Linear He₃⁵⁺ along a magnetic field of 2.4e8 T

Nuclei of charges 2, 2 and 2 are fixed on the z axis at −0.3, 0 and 0.3, at distances r₁, r₂ and r₃ from the electron. In atomic units the nonrelativistic electron has H = ½(p + A)² − 500 − 2/r₁ − 2/r₂ − 2/r₃, with A = 500(−y, x, 0), so B = 1000, and the lowest Landau level is at 0. In the 3D continuum, enclose E, the second level with L_z = −3.

Bounds, including those on constants and percentages, are rounded outwards (lower ones down, upper ones up), as are the least and greatest depths. Gaps and percentages come from the printed numbers.

The Landau level n costs 1000n. Let Vₙ(z) be the attraction's element between levels 0 and n. A unit charge at the origin has V₀ = √500·[(15 − 18ζ² + 12ζ⁴ − 8ζ⁶)g + 30ζ − 16ζ³ + 8ζ⁵]/48, with ζ = √500·|z| and g = √π exp(ζ²) erfc ζ. That peaks at (5/16)√(500π) ≤ 12.39, where (Vₙ/V₀)² = 1/16, 9/640 and 5/1024 for n = 1, 2, 3, and falls as 1/|z| − 0.004/|z|³. On n ≥ 1, a computed matrix norm gives 1/r ≤ 0.43n√B, so the attraction uses at most 6·0.43/√1000 ≤ 0.082 of those levels' cost. Completing the square on them puts E between the second levels of the 1D wells V₀ (of all the nuclei) and
  W = V₀ + Y/0.918,  Y = Σ Vₙχₙ over all n ≥ 1.
Freezing z gives χₙ = Vₙ/(1000n), and Schur's test allows the smoothed χₙ = (1000n + ½p_z²)⁻¹Vₙ. The table's Y is summed from unrounded Vₙ.
z | axial attraction | V₀ | V₁ | V₂ | frozen Y | smoothed Y
0 | ∞ | 37.6 | 6.45 | 2.9 | 0.048 | 0.041
0.15 | 31.1 | 27.4 | 1.45 | 0.19 | 0.0021 | 0.0024
0.3 | ∞ | 34.5 | 6.34 | 2.9 | 0.046 | 0.040
0.3225 | 98.3 | 32.8 | 5.52 | 2.4 | 0.034 | 0.031
0.345 | 53.3 | 29.9 | 4.04 | 1.4 | 0.018 | 0.017
0.39 | 30.2 | 24.0 | 1.90 | 0.42 | 0.0037 | 0.0042
0.48 | 17.8 | 16.6 | 0.509 | 0.049 | 2.6e-4 | 2.9e-4
0.75 | 9.02 | 8.91 | 0.0535 | 9.8e-4 | 2.9e-6 | 2.9e-6
2.1 | 2.90 | 2.89 | 0.00140 | 1.7e-6 | 2.0e-9 | 2.0e-9

The nodes of u″ = −q²u, q² = 2(depth + ε), count the levels below ε. Take ε = −19.6 with the frozen W's greatest depth in each step, and ε = −15.4 with V₀'s least. Start from u(0) = 0, by symmetry, and carry q and u′/u unrounded.
z | greatest | q | final u′/u | least | q | final u′/u
0 to 0.13 | 37.7 | 6.02 | 6.06 | 27.7 | 4.96 | 6.60
0.13 to 0.22 | 29.4 | 4.43 | 2.66 | 27.3 | 4.88 | 2.63
0.22 to 0.26 | 32.7 | 5.12 | 1.44 | 29.3 | 5.27 | 1.36
0.26 to 0.31 | 34.6 | 5.48 | −0.0903 | 32.5 | 5.85 | −0.375
0.31 to 0.34 | 34.1 | 5.39 | −0.971 | 30.5 | 5.50 | −1.30
0.34 to 0.37 | 30.6 | 4.69 | −1.68 | 26.4 | 4.69 | −2.05
0.37 to 0.41 | 26.5 | 3.71 | −2.40 | 21.8 | 3.58 | −2.80
0.41 to 0.45 | 21.9 | 2.14 | −2.86 | 18.5 | 2.49 | −3.43
0.45 to 0.51 | 18.6 | 1.41i | −3.31 | 15 | 0.894i | −4.26
0.51 to 0.62 | 15.2 | 2.97i | −3.67 | 11.3 | 2.86i | −6.19
Beyond 0.62 the depths 11.4 and 0 add a node if u′/u < −4.05 and −5.55. With 0 and 1 nodes in z > 0, −19.6 ≤ E ≤ −15.4.

With fine steps, and χ₁ to χ_N smoothed and used in the trial f(z)(|0⟩ + Σχₙ|n⟩):
N | lower | upper | gap/binding | seconds
0 | −17.551 | −17.536 | 0.085% | 0.7
1 | −17.5496 | −17.5462 | 0.019% | 0.6
3 | −17.5495 | −17.5471 | 0.014% | 0.6
10 | −17.5495 | −17.5471 | 0.014% | 0.6
40 | −17.5495 | −17.5471 | 0.014% | 0.6
Relative gaps use the electron's binding energy at the best upper bound, 17.5471, or about 477 eV. The adiabatic approximation, which keeps V₀ alone, has its level between −17.5376 and −17.5365. So the fine steps account for a gap of at most 0.0063%, and that approximation misses between 0.054% and 0.075% of the binding.

The adiabatic state has ⟨V₀⟩ ≈ 25.3 and √⟨z²⟩ ≈ 0.387 (uncertified), and rms distance from the axis √(8/1000) ≈ 0.0894.

At spacing R the nuclei repel with 10/R:
R | E from | to | total from | to
0.075 | −13.669 | −13.666 | 119.664 | 119.668
0.15 | −15.644 | −15.641 | 51.022 | 51.026
0.225 | −17.067 | −17.064 | 27.377 | 27.381
0.3 | −17.550 | −17.547 | 15.783 | 15.787
0.45 | −17.003 | −17.000 | 5.219 | 5.223
0.6 | −15.949 | −15.947 | 0.717 | 0.720
1.2 | −13.341 | −13.339 | −5.008 | −5.005
These points don't bracket a minimum. A lone He⁺ with L_z = −3 has its lowest level between −10.756 and −10.754, below every total here.